First hole band in a continuum model of twisted bilayer MoS₂ at 2°, with a 40 meV bias

Take a moiré period of 9.1 nm and a mass of 0.55 mₑ, rounded so that a wave p = (h, j), in reciprocal vectors 60° apart, costs 44|p|² = 44(h² + hj + j²) meV. Summing over g = (1, 0), (−1, 1), (0, −1), and with illustrative couplings, one valley's holes see −16 Σ cos(g·r + 75°) + 20 in layer 1 and −16 Σ cos(g·r − 75°) − 20 in layer 2. Tunnelling out of layer 2 multiplies by −13 Σ exp(iq·r), over q = (−1/3, −1/3), (2/3, −1/3), (−1/3, 2/3). Bloch vector k has p = k + G + K in layer 1 and k + G − K in layer 2, with K = (1/3, 1/3). G is any reciprocal vector. With bands E₁(k) ≤ E₂(k) ≤ …, bound the first one's width W and the gap Δ = min E₂ − max E₁, and test whether the band is topological.

Bounds not marked as approximate are rounded outwards (lower ones down, upper ones up), scaled squared distances up and margins down. Percentages and bounds on W and Δ come from the printed numbers.

The potential is at least −54 and the tunnelling at most 39 in norm, so H ≥ 44|p|² − 93. Using that on the waves beyond a cutoff, in the Schur complement, gives a lower matrix to set against Ritz's. At Γ and ±K, combine each wave with its turns by 120°, which takes (1, 0) to (−1, 1), and by 240°, weighted by 1, ωᵐ and ω²ᵐ, with ω = exp(2πi/3). H conserves this rotation index m, and the waves with |p|² ≤ 1/3 give these small matrices:

k | m | layer: diagonal entry | size of coupling | lowest level ≤ | with more waves
Γ | 0 | 1: 44/3 + 20 − 16 cos 75° ≈ 30.53; 2: 44/3 − 20 − 16 cos 75° ≈ −9.47 | 26 | −22.27 | [−26.47, −26.46]
Γ | 1 | 1: 44/3 + 20 − 16 cos 195° ≈ 50.12; 2: 44/3 − 20 − 16 cos 195° ≈ 10.12 | 13 | 6.27 | [−6.37, −6.36]
Γ | 2 | 1: 44/3 + 20 − 16 cos 315° ≈ 23.35; 2: 44/3 − 20 − 16 cos 315° ≈ −16.65 | 13 | −20.50 | [−23.64, −23.63]
K | 0 | 1: 44/3 + 20 − 16 cos 75° ≈ 30.53; 2: −20 | 13√3 | −28.57 | [−34.91, −34.90]
K | 1 | 1: 44/3 + 20 − 16 cos 315° ≈ 23.353 | – | 23.36 | [3.62, 3.63]
K | 2 | 1: 44/3 + 20 − 16 cos 195° ≈ 50.121 | – | 50.13 | [3.33, 3.34]
−K | 0 | 1: 20; 2: 44/3 − 20 − 16 cos 75° ≈ −9.47 | 13√3 | −21.64 | [−27.71, −27.70]
−K | 1 | 2: 44/3 − 20 − 16 cos 315° ≈ −16.647 | – | −16.64 | [−23.11, −23.10]
−K | 2 | 2: 44/3 − 20 − 16 cos 195° ≈ 10.121 | – | 10.13 | [−4.78, −4.77]

In the whole zone |k| ≤ 1/√3, and one lower matrix serves for all levels below −2 if the omitted waves lie higher:

waves | omitted waves at least | upper − lower for E₁ and E₂ at the corners
24 | 44(√(13/3) − 1/√3)² − 93 ≈ 7 | up to about 33
42 | 44(√(19/3) − 1/√3)² − 93 ≈ 72 | up to about 0.29
72 | 44(√(31/3) − 1/√3)² − 93 ≈ 213 | up to about 0.00064

The rotations and a mirror with complex conjugation leave 1/6 of the zone, a triangle with corners Γ = (0, 0), K′ = (2/3, −1/3) and K = (1/3, 1/3) (K′ is equivalent to −K). Cut it into cells, and let μ ≤ E₁ be the lower matrix's least eigenvalue. For any point c, μ − 44|k − c|² is concave in k, so its least value at the corners bounds the whole cell. With rounded entries, four triangles give E₁ ≥ −35.57:

corners | μ there | c | 44 × squared distance to c | least difference
Γ, (1/3, −1/6), (1/6, 1/6) | −26.47, −29.04, −32.12 | (0.18, 0.14) | 3.40, 3.11, 0.03 | −32.15
(1/6, 1/6), (1/3, −1/6), K | −32.12, −29.04, −34.91 | (0.33, 0.22) | 1.69, 6.53, 0.59 | −35.57
(1/3, −1/6), (1/2, 0), K | −29.04, −32.24, −34.91 | (0.33, 0.22) | 6.53, 1.76, 0.59 | −35.57
(1/3, −1/6), K′, (1/2, 0) | −29.04, −27.71, −32.24 | (0.49, −0.01) | 3.24, 3.46, 0.02 | −32.28

From above, freeze each cell's lowest state at its centre. Its energy is convex in k, so the corners prove E₁ ≤ −24.76:

corners | frozen state's energy there
Γ, (1/3, −1/6), (1/6, 1/6) | −24.76, −27.69, −30.77
(1/6, 1/6), (1/3, −1/6), K | −31.99, −26.05, −34.07
(1/3, −1/6), (1/2, 0), K | −26.14, −32.11, −33.98
(1/3, −1/6), K′, (1/2, 0) | −27.88, −25.82, −30.76

E₂ is bounded from below like E₁, after adding to the lower matrix a large multiple of the projector on the centre's lowest state, which has rank one. Conversely, E₁ ≤ −34.9084 at K, E₁ ≥ −26.4625 at Γ and E₂ ≤ −23.6307 at Γ, so Δ ≤ 2.8318 and W ≥ 8.4459. The slack is the distance to that, as a share of it. Now bisect the worst cell repeatedly, each half keeping its parent's bound if that is better. Here the corner values and distances aren't rounded.

triangles, at most | min E₁ ≥ | max E₁ ≤ | min E₂ ≥ | W ≤ | slack | time
4 | −35.51 | −24.76 | −24.70 | 10.75 | 27% | 0.2 s
16 | −34.911 | −26.436 | −23.637 | 8.475 | 0.34% | 0.8 s
64 | −34.9108 | −26.4624 | −23.6363 | 8.4484 | 0.030% | 1.3 s

So 8.4459 ≤ W ≤ 8.4484 and 2.8261 ≤ Δ ≤ 2.8318 meV. The band is isolated, with Δ/W ≥ 0.33, and has m = 0, 0 and 0 at Γ, K and −K. Up to sign, their sum is the Chern number modulo 3, so that is a multiple of 3, perhaps zero.

As the tunnelling varies from its 13 meV, these are the lowest state's m and the least margin by which it lies below the next:

tunnelling | Γ | K | −K
2 | 2, by 8.7 | 0, by 35 | 1, by 8.6
5 | 2, by 6.8 | 0, by 33 | 1, by 6.2
12 | 0, by 1.4 | 0, by 30 | 0, by 3.1
30 | 0, by 24 | 0, by 40 | 0, by 28

So bands 1 and 2 touch at Γ and −K between 5 and 12.